The lowest ¹D level of charges −1, −1, +3/2 with masses 1, 1, ∞, by a spectral homotopy

Particles 1, 2 and 3 have charges −1, −1, +3/2 and masses 1, 1, ∞, and move in continuous space. The first two are identical, with spin ½. With ħ = 1,
H = p₁²/2 + p₂²/2 − 1.5/r₁ − 1.5/r₂ + 1/r₁₂,
where r₁ and r₂ are measured from particle 3.
The ¹D sector has L = 2, even parity and symmetry in the positions of 1 and 2. Its continuum starts at E∞ = −1.125, the 1s energy of the pair (1, 3). Enclose its lowest level E₁, relative to the binding energy B₁ = E∞ − E₁, taking the bound on E₂ from a homotopy.

Bounds and the final ranges are rounded outwards (lower ends down, upper ends up), but Ritz values along the path to the nearest. Gaps, shortfalls and margins come from the printed numbers, unless stated otherwise.

The start. Dropping 1/r₁₂ leaves the hydrogenic H(0), whose lowest ¹D levels are at least −1.25000 (1s3d), −1.19532 (1s4d), −1.17000 (1s5d), −1.15625 (1s6d), −1.14796 (1s7d), −1.14258 (1s8d), −1.13889 (1s9d), −1.13625 (1s10d) and −1.13430 (1s11d).

The homotopy. H(t) = H(0) + t × 1/r₁₂ increases with t, so a lower bound on a level holds for all later t. Each step picks a t at which level j is still under the known bound ρ on level j + 1, and bounds level j by Temple's inequality, Eⱼ ≥ ⟨H⟩ − σ²/(ρ − ⟨H⟩), for a function of 161 terms with variance σ². It starts from H(0)'s level 9, and rounds each bound down:
t | known | ⟨H(t)⟩ | σ² | new
0.13 | E₉ ≥ −1.1343 | −1.134384 | 6.34e-9 | E₈ ≥ −1.13446
0.255 | E₈ ≥ −1.13446 | −1.134568 | 1.60e-8 | E₇ ≥ −1.13472
0.375 | E₇ ≥ −1.13472 | −1.134889 | 2.23e-8 | E₆ ≥ −1.13503
0.5 | E₆ ≥ −1.13503 | −1.135208 | 2.32e-8 | E₅ ≥ −1.13534
0.63 | E₅ ≥ −1.13534 | −1.135519 | 1.88e-8 | E₄ ≥ −1.13563
0.765 | E₄ ≥ −1.13563 | −1.135813 | 1.19e-8 | E₃ ≥ −1.13588
0.905 | E₃ ≥ −1.13588 | −1.136074 | 5.69e-9 | E₂ ≥ −1.13611
So the index falls from 9 to 2, and that level's Ritz value at t = 1 is −1.13282.

The lowest Ritz values along the path, in the homotopy's space of 161 terms:
t | E₁ | E₂ | E₃ | E₄ | E₅
0 | −1.25000 | −1.19531 | −1.17000 | −1.15625 | −1.14796
0.25 | −1.21182 | −1.17383 | −1.15625 | −1.14670 | −1.14094
0.5 | −1.18060 | −1.15627 | −1.14501 | −1.13889 | −1.13521
0.75 | −1.15629 | −1.14259 | −1.13626 | −1.13282 | −1.13074
1 | −1.13890 | −1.13282 | −1.13000 | −1.12847 | −1.12751

Temple and Lehmann. Take the bound on E₂ as ρ = −1.13611. No level lies between E₁ and ρ, so (H − E₁)(H + 1.13611) ≥ 0. Any ψ with ⟨H⟩ < −1.13611 and variance σ² then gives E₁ ≥ ⟨H⟩ − σ²/(−1.13611 − ⟨H⟩). Temple's bound uses the lowest Rayleigh–Ritz function, and Lehmann's the function that maximizes the right-hand side, among
ψ = [w₂²P(Ω) + w₁w₂P(Ω − 2) + w₁²P(Ω − 4)] exp(−1.5r₁ − 0.28r₂) + [w₂²P(Ω − 2) + w₁w₂P(Ω − 3)] exp(−1.2r₁ − 1.2r₂) + (1 ↔ 2),
where wⱼ = xⱼ + iyⱼ, and each P(n) is any polynomial of degree n in r₁, r₂, r₁₂ (absent for n < 0). For φ = w₂² exp(−1.5r₁ − 0.28r₂), with θᵢ the angle at particle i,
Hφ/φ ≈ −1.1642 − 0.66/r₂ + 1/r₁₂,
[H, r₁₂]φ/φ ≈ −4/r₁₂ + 1.5 cos θ₁ + 0.28 cos θ₂ + 2w₁/(w₂r₁₂),
so a factor 1 + 0.5r₁₂ cancels φ's pole at r₁₂ = 0. The table gives the Ritz upper bound, that function's variance, the two lower bounds, and the gap from Lehmann to Ritz.
Ω | terms | Ritz | σ² | Temple | Lehmann | gap/B₁ | seconds
0 | 1 | −1.132 | 3.63e-4 | – | – | – | 0.01
1 | 4 | −1.13769 | 5.31e-5 | −1.172 | −1.163 | 1.8 | 0.01
2 | 12 | −1.138668 | 2.46e-5 | −1.1483 | −1.1416 | 0.21 | 0.04
3 | 29 | −1.138866 | 7.02e-6 | −1.1415 | −1.13922 | 0.025 | 0.1
4 | 59 | −1.138898 | 1.45e-6 | −1.13942 | −1.138942 | 0.0032 | 0.3
5 | 107 | −1.1389026 | 1.94e-7 | −1.138973 | −1.1389079 | 3.8e-4 | 0.7
6 | 177 | −1.13890303 | 2.22e-8 | −1.1389110 | −1.13890363 | 4.3e-5 | 2
Up to Ω = 0 the Ritz value exceeds −1.13611, so no lower bound is given. At Ω = 2, by the unrounded values, Lehmann gives up about 1.0e-4 in ⟨H⟩ to cut σ² from 2.46e-5 to 7.31e-6. Interval arithmetic certifies −1.13890363 ≤ E₁ ≤ −1.13890303, and the upper bound gives the scale B₁ ≈ 0.01390.

A certificate of 8 terms:
ψ = (1 + 0.19r₂ + 0.018r₁₂ − 0.014r₁r₂ + 0.014r₁r₁₂ + 0.00092r₂³) w₂² exp(−1.5r₁ − 0.28r₂) + (−0.7r₁ + 0.74r₁₂) w₂² exp(−1.2r₁ − 1.2r₂) + (1 ↔ 2)
has ⟨H⟩ ≈ −1.13879 and σ² ≈ 3.06e-6. Subtracting 3.06e-6/0.00268 gives E₁ ≥ −1.1400, which is 0.079 B₁ short of the upper bound. Refitting without each term in turn, with unrounded coefficients, multiplies the shortfall by 3.2, 3.5, 2.1, 2.2, 2.2, 15, 1.5, 1.6.

Where the slack in E₁ is. By quadrature, each range of the larger distance holds these shares of the Ritz function's probability and variance:
max(r₁, r₂) | probability at Ω = 5 | σ² at Ω = 2 | σ² at Ω = 5
below 0.3 | < 0.1% | < 0.1% | < 0.1%
0.3 to 3 | < 0.1% | 47.0% | 37.3%
3 to 20 | 50.2% | 44.9% | 48.2%
20 to 50 | 49.6% | 8.0% | 11.0%
above 50 | 0.2% | 0.1% | 3.5%

What the starting level buys:
start at t = 0 | steps in t | E₂ ≥ | margin over E₁'s upper bound, in B₁
E₂ ≥ −1.19532 | none | −1.19532 | too low
E₃ ≥ −1.17 | 0.295 | −1.17081 | too low
E₄ ≥ −1.15625 | 0.245, 0.485 | −1.15752 | too low
E₅ ≥ −1.14796 | 0.21, 0.41, 0.62 | −1.14949 | too low
E₆ ≥ −1.14258 | 0.18, 0.355, 0.535, 0.72 | −1.1442 | too low
E₇ ≥ −1.13889 | 0.16, 0.315, 0.47, 0.63, 0.795 | −1.14062 | too low
E₈ ≥ −1.13625 | 0.145, 0.28, 0.415, 0.56, 0.705, 0.855 | −1.13806 | 0.061
E₉ ≥ −1.1343 | 0.13, 0.255, 0.375, 0.5, 0.63, 0.765, 0.905 | −1.13611 | 0.20
For comparison, Bazley's method, which replaces 1/r₁₂ by the inverse of the matrix of r₁₂ on 9 hydrogenic states, gives E₂ ≥ −1.13288, a margin of 0.43 B₁.

What follows. Far out, the outer particle feels −0.5/r, so B = 0.125/ν² defines an effective quantum number ν. The last 2 columns show how far each lower bound falls short of the best upper one, divided by that level's scale.
k | Bₖ | ν | H(0) | Lehmann
1 | 0.01390303 to 0.01390363 | 2.9984 to 2.9985 | 8.0 | 4.3e-5